A lower bound worked in full for the disulfane radical cation (HSSH⁺), (5e, 4o)

The model geometry is planar C2h, with these bond lengths in Å: S1–S2 2.01; S1–H1, S2–H2 1.36. Angle: H1–S1–S2 94°. Dihedral: H1–S1–S2–H2 180°. H is the Coulomb Hamiltonian of 5 electrons in the 4 natural orbitals of a ²Bg CASSCF/cc-pVDZ solution, with 14 inner orbitals (6 ag, 1 bg, 1 au, 6 bu) kept full.

Orbitals (C2h labels; main atomic weights):
1 (au): π(S1–S2); S 3p 99%
2 (ag): σ(S1–S2); S 3p 96%
3 (bg): π*(S1–S2); S 3p 100%
4 (bu): σ*(S1–S2); S 3p 86%, S 3s 9%

With E_pq = Σ_σ a†_pσ a_qσ, and leaving out the constant energy of the nuclei and inner orbitals, H = Σ h_pq E_pq + ½ Σ (pq|rs)(E_pq E_rs − δ_qr E_ps). The integrals below, rounded to whole millihartrees (mEh), define this finite model, whose lower bounds say nothing about the continuum. Those not related to them by permutation symmetry are zero.
h₁₁ = −2102, h₂₂ = −2293, h₃₃ = −1926, h₄₄ = −1876
(11|11) = 373, (22|22) = 433, (33|33) = 363, (44|44) = 446, (11|22) = 367, (11|33) = 361, (11|44) = 376, (22|33) = 353, (22|44) = 429, (33|44) = 366
(12|12) = 20, (13|13) = 122, (14|14) = 18, (23|23) = 14, (24|24) = 112, (34|34) = 19
(12|34) = −15, (13|24) = −92, (14|23) = −8

Enclose its lowest doublet energy E by a trial state and a certificate short enough to check.

Energy bounds are rounded outwards (lower ones down, upper ones up), and floors on eigenvalues and the certificate's constant are rounded down. Gaps come from the printed energies.

The determinant Φ with occupations |2210⟩ has E₀ = 2h₁₁ + 2h₂₂ + h₃₃ + (11|11) + (22|22) + 4(11|22) + 2(11|33) + 2(22|33) − 2(12|12) − (13|13) − (23|23) = −7190. These orthogonal functions have its spin:
E₃₁E₄₂Φ, with squared norm 2 and coupling to Φ 2(13|24) − (14|23) = −176
E₄₂²Φ/2, with coupling to Φ (24|24) = 112, lies −2h₂₂ + 2h₄₄ − (22|22) + (44|44) − 4(11|22) + 4(11|44) − 2(22|33) + 2(33|44) + 2(12|12) − 2(14|14) + (23|23) − (34|34) = 908 above it
On Φ and these, H − E₀ has the lower triangle [0; −176, 1400; 112, −169, 908]. The coefficients 1, 0.11, −0.1 give E ≤ −7190 − 31.382/1.0342 ≤ −7220.34. Full CI, which is numerically exact, gives E ≤ −7221.036, so the correlation energy E₀ − E is 31.036 mEh.

On 5 electrons, H is a sum over pairs of K = (h + h′)/4 + v, where h and h′ act on the pair's two electrons and v is their repulsion. A doublet has on average 4 singlet and 6 triplet pairs. Each costs at least K's lowest eigenvalue for its spin (the D condition). The normalized pair 11 has 2×(−2102)/4 + 373 = −678.0, and 12 has (−2102 − 2293)/4 + 367 ± 20. Here are K's blocks, as rounded lower triangles, each with a floor on its eigenvalues that was proved by exact elimination.
Singlet 11, 22, 33, 44: [−678.0; 20.0, −713.5; 122.0, 14.0, −600.0; 18.0, 112.0, 19.0, −492.0] ≥ −770.9
Singlet 12, 34: [−711.8; −100.0, −565.5] ≥ −762.6
Singlet 13, 24: [−524.0; −23.0, −501.3] ≥ −538.3
Singlet 14, 23: [−600.5; −107.0, −687.8] ≥ −759.8
Triplet 12, 34: [−751.8; −84.0, −603.5] ≥ −789.7
Triplet 13, 24: [−768.0; −7.0, −725.3] ≥ −769.2
Triplet 14, 23: [−636.5; 77.0, −715.8] ≥ −762.8
So E ≥ −4×770.9 − 6×789.7 = −7821.8, a gap of 1936% of the correlation energy.

Holes give the Q condition. The full shell has the Fock elements F₁₁ = −2102 + 373 + 2×367 − 20 + 2×361 − 122 + 2×376 − 18 = 319, F₂₂ = −2293 + 433 + 2×367 − 20 + 2×353 − 14 + 2×429 − 112 = 292, F₃₃ = −1926 + 363 + 2×361 − 122 + 2×353 − 14 + 2×366 − 19 = 442 and F₄₄ = −1876 + 446 + 2×376 − 18 + 2×429 − 112 + 2×366 − 19 = 763, and the energy tr(h + F) = −6381. Its 3 holes have −F for h and the same repulsion, and form 1.5 singlet and 1.5 triplet pairs.
Singlet 11, 22, 33, 44: [54.0; 20.0, 141.0; 122.0, 14.0, −79.0; 18.0, 112.0, 19.0, −317.0] ≥ −344.0
Singlet 12, 34: [81.5; −100.0, −217.5] ≥ −247.9
Singlet 13, 24: [102.5; −23.0, 13.5] ≥ 7.9
Singlet 14, 23: [−147.0; −107.0, 0] ≥ −203.4
Triplet 12, 34: [41.5; −84.0, −255.5] ≥ −277.7
Triplet 13, 24: [−141.5; −7.0, −210.5] ≥ −211.3
Triplet 14, 23: [−183.0; 77.0, −28.0] ≥ −214.8
So E ≥ −6381 − 1.5×344.0 − 1.5×277.7 ≥ −7313.6, a gap of 298%.

Subtracting squares first does better. Let γ_pq = ⟨E_pq⟩ and Γ_pq,rs = Σ_στ ⟨a†_pσ a†_qτ a_sτ a_rσ⟩ = Γ_qp,sr = Γ_rs,pq in a real state, so that ⟨H⟩ = Σ h_pq γ_pq + ½ Σ (pr|qs) Γ_pq,rs. ‖B‖² is ⟨B†B⟩ summed over any spin components, P†_pq = a†_p↑a†_q↓ + a†_q↑a†_p↓ (one term if p = q), and σ_pq = a†_p σ a_q with Pauli's matrices.
s₁ = ‖E₂₄ − 0.37E₁₃ − 0.26E₃₁ + 0.15E₄₂‖² = 0.0676γ₁₁ + 0.0225γ₂₂ + 0.1369γ₃₃ + γ₄₄ + 0.2045Γ₁₃,₃₁ + 1.0225Γ₂₄,₄₂ + 0.1924Γ₁₁,₃₃ − 0.631Γ₁₂,₃₄ − 0.818Γ₁₄,₃₂ + 0.3Γ₂₂,₄₄
s₂ = ‖E₂₁ + 0.75E₃₄ + 0.39E₁₂‖² = γ₁₁ + 0.1521γ₂₂ + 0.5625γ₄₄ + 1.1521Γ₁₂,₂₁ + 0.5625Γ₃₄,₄₃ + 0.78Γ₁₁,₂₂ + 1.5Γ₁₃,₂₄ + 0.585Γ₁₄,₂₃
s₃ = ‖P†₁₃ − 0.1P†₂₄‖² = 2.02 − γ₁₁ − 0.01γ₂₂ − γ₃₃ − 0.01γ₄₄ + Γ₁₃,₁₃ + Γ₁₃,₃₁ + 0.01Γ₂₄,₂₄ + 0.01Γ₂₄,₄₂ − 0.2Γ₁₃,₂₄ − 0.2Γ₁₃,₄₂
s₄ = ‖P†₁₄ + 0.13P†₂₃‖² = 2.0338 − γ₁₁ − 0.0169γ₂₂ − 0.0169γ₃₃ − γ₄₄ + Γ₁₄,₁₄ + Γ₁₄,₄₁ + 0.0169Γ₂₃,₂₃ + 0.0169Γ₂₃,₃₂ + 0.26Γ₁₄,₂₃ + 0.26Γ₁₄,₃₂
s₅ = ‖E₃₄ − 0.91E₁₂ − 0.4E₂₁‖² = 0.16γ₁₁ + 0.8281γ₂₂ + γ₄₄ + 0.9881Γ₁₂,₂₁ + Γ₃₄,₄₃ + 0.728Γ₁₁,₂₂ − 0.8Γ₁₃,₂₄ − 1.82Γ₁₄,₂₃
s₆ = ‖P†₂₃ − 0.13P†₁₄‖² = 2.0338 − 0.0169γ₁₁ − γ₂₂ − γ₃₃ − 0.0169γ₄₄ + 0.0169Γ₁₄,₁₄ + 0.0169Γ₁₄,₄₁ + Γ₂₃,₂₃ + Γ₂₃,₃₂ − 0.26Γ₁₄,₂₃ − 0.26Γ₁₄,₃₂
s₇ = ‖P†₂₂ + 0.11P†₄₄ + 0.04P†₃₃‖² = 1.0137 − γ₂₂ − 0.0016γ₃₃ − 0.0121γ₄₄ + 0.5Γ₂₂,₂₂ + 0.0008Γ₃₃,₃₃ + 0.00605Γ₄₄,₄₄ + 0.04Γ₂₂,₃₃ + 0.11Γ₂₂,₄₄ + 0.0044Γ₃₃,₄₄
s₈ = ‖σ₂₂ + 0.46σ₄₄‖² = 3γ₂₂ + 0.6348γ₄₄ − 3Γ₂₂,₂₂ − 0.92Γ₂₄,₂₄ − 1.84Γ₂₄,₄₂ − 0.6348Γ₄₄,₄₄
s₉ = ‖P†₃₃ + 0.87P†₁₁ + 0.04P†₄₄‖² = 1.7585 − 0.7569γ₁₁ − γ₃₃ − 0.0016γ₄₄ + 0.37845Γ₁₁,₁₁ + 0.5Γ₃₃,₃₃ + 0.0008Γ₄₄,₄₄ + 0.87Γ₁₁,₃₃ + 0.0348Γ₁₁,₄₄ + 0.04Γ₃₃,₄₄
s₁₀ = ‖σ₁₄ + 0.16σ₃₂ − 0.05σ₄₁‖² = 0.0075γ₁₁ + 0.0768γ₂₂ + 3γ₄₄ − 2.005Γ₁₄,₁₄ − 1.0025Γ₁₄,₄₁ − 0.0512Γ₂₃,₂₃ − 0.0256Γ₂₃,₃₂ + 0.3Γ₁₁,₄₄ − 0.64Γ₁₂,₃₄ − 0.32Γ₁₂,₄₃ + 0.032Γ₁₃,₂₄ + 0.016Γ₁₃,₄₂

In ⟨H⟩ − 241s₁ − 2s₂ − 80s₃ − 74.2s₄ − 25s₅ − 21.3s₆ − 351s₇ − 55s₈ − 87s₉ − 49s₁₀, these coefficients change:
constant: −2.02×80 − 2.0338×74.2 − 2.0338×21.3 − 1.0137×351 − 1.7585×87 ≥ −864.63
γ₁₁: −2102 − 0.0676×241 − 2 + 80 + 74.2 − 0.16×25 + 0.0169×21.3 + 0.7569×87 − 0.0075×49 ≈ −1904.25
γ₂₂: −2293 − 0.0225×241 − 0.1521×2 + 0.01×80 + 0.0169×74.2 − 0.8281×25 + 21.3 + 351 − 3×55 − 0.0768×49 ≈ −2113.84
γ₃₃: −1926 − 0.1369×241 + 80 + 0.0169×74.2 + 21.3 + 0.0016×351 + 87 ≈ −1768.88
γ₄₄: −1876 − 241 − 0.5625×2 + 0.01×80 + 74.2 − 25 + 0.0169×21.3 + 0.0121×351 − 0.6348×55 + 0.0016×87 − 3×49 ≈ −2245.29
Γ₁₁,₁₁: 186.5 − 0.37845×87 ≈ 153.57
Γ₁₂,₂₁: 20 − 1.1521×2 − 0.9881×25 ≈ −7.01
Γ₁₃,₁₃: 361 − 80 = 281
Γ₁₃,₃₁: 122 − 0.2045×241 − 80 ≈ −7.28
Γ₁₄,₁₄: 376 − 74.2 − 0.0169×21.3 + 2.005×49 ≈ 399.69
Γ₁₄,₄₁: 18 − 74.2 − 0.0169×21.3 + 1.0025×49 ≈ −7.44
Γ₂₂,₂₂: 216.5 − 0.5×351 + 3×55 = 206
Γ₂₃,₂₃: 353 − 0.0169×74.2 − 21.3 + 0.0512×49 ≈ 332.95
Γ₂₃,₃₂: 14 − 0.0169×74.2 − 21.3 + 0.0256×49 ≈ −7.3
Γ₂₄,₂₄: 429 − 0.01×80 + 0.92×55 = 478.8
Γ₂₄,₄₂: 112 − 1.0225×241 − 0.01×80 + 1.84×55 ≈ −34.02
Γ₃₃,₃₃: 181.5 − 0.0008×351 − 0.5×87 ≈ 137.72
Γ₃₄,₄₃: 19 − 0.5625×2 − 25 ≈ −7.13
Γ₄₄,₄₄: 223 − 0.00605×351 + 0.6348×55 − 0.0008×87 ≈ 255.72
Γ₁₁,₂₂: 20 − 0.78×2 − 0.728×25 = 0.24
Γ₁₁,₃₃: 122 − 0.1924×241 − 0.87×87 ≈ −0.06
Γ₁₁,₄₄: 18 − 0.0348×87 − 0.3×49 ≈ 0.27
Γ₁₂,₃₄: −184 + 0.631×241 + 0.64×49 ≈ −0.57
Γ₁₂,₄₃: −16 + 0.32×49 = −0.32
Γ₁₃,₂₄: −30 − 1.5×2 + 0.2×80 + 0.8×25 − 0.032×49 ≈ 1.43
Γ₁₃,₄₂: −16 + 0.2×80 − 0.016×49 ≈ −0.78
Γ₁₄,₂₃: −30 − 0.585×2 − 0.26×74.2 + 1.82×25 + 0.26×21.3 ≈ 0.58
Γ₁₄,₃₂: −184 + 0.818×241 − 0.26×74.2 + 0.26×21.3 ≈ −0.62
Γ₂₂,₃₃: 14 − 0.04×351 = −0.04
Γ₂₂,₄₄: 112 − 0.3×241 − 0.11×351 = 1.09
Γ₃₃,₄₄: 19 − 0.0044×351 − 0.04×87 ≈ 13.98
Sharing each, unrounded, among its equal moments gives new integrals, and a new K.
Singlet 11, 22, 33, 44: [−644.97; 0.24, −644.92; −0.06, −0.04, −609.00; 0.27, 1.09, 13.98, −611.20] ≥ −645.20
Singlet 12, 34: [−644.53; −0.44, −644.67] ≥ −645.05
Singlet 13, 24: [−644.57; 0.32, −645.01] ≥ −645.18
Singlet 14, 23: [−645.14; −0.02, −645.02] ≥ −645.15
Triplet 12, 34: [−630.52; −0.12, −630.42] ≥ −630.61
Triplet 13, 24: [−630.00; 1.11, −576.96] ≥ −630.03
Triplet 14, 23: [−630.26; 0.60, −630.42] ≥ −630.95
So E ≥ −864.63 − 4×645.20 − 6×630.95 = −7231.13, a gap of 33%, and with the short trial state −7231.13 ≤ E ≤ −7220.34.

What each square buys, with the weights optimized afresh each time:
square | E ≥ with those up to it | E ≥ with all but it
s₁ | −7557 | −7695
s₂ | −7499 | −7235.8
s₃ | −7478 | −7335.1
s₄ | −7457 | −7302.0
s₅ | −7451 | −7314.6
s₆ | −7428 | −7249.1
s₇ | −7403.0 | −7412.0
s₈ | −7319.7 | −7399.0
s₉ | −7309.5 | −7313.9
s₁₀ | −7228.3 | −7309.5

A semidefinite program over all squares of aa, a†a† and a†a (DQG) certifies −7222.629 (a gap of 5.1%, in 0.07 s). Adding T1 and T2′, the sums of two squares of cubic operators whose three-electron terms cancel, gives −7221.205 (a gap of 0.54%, in 0.2 s).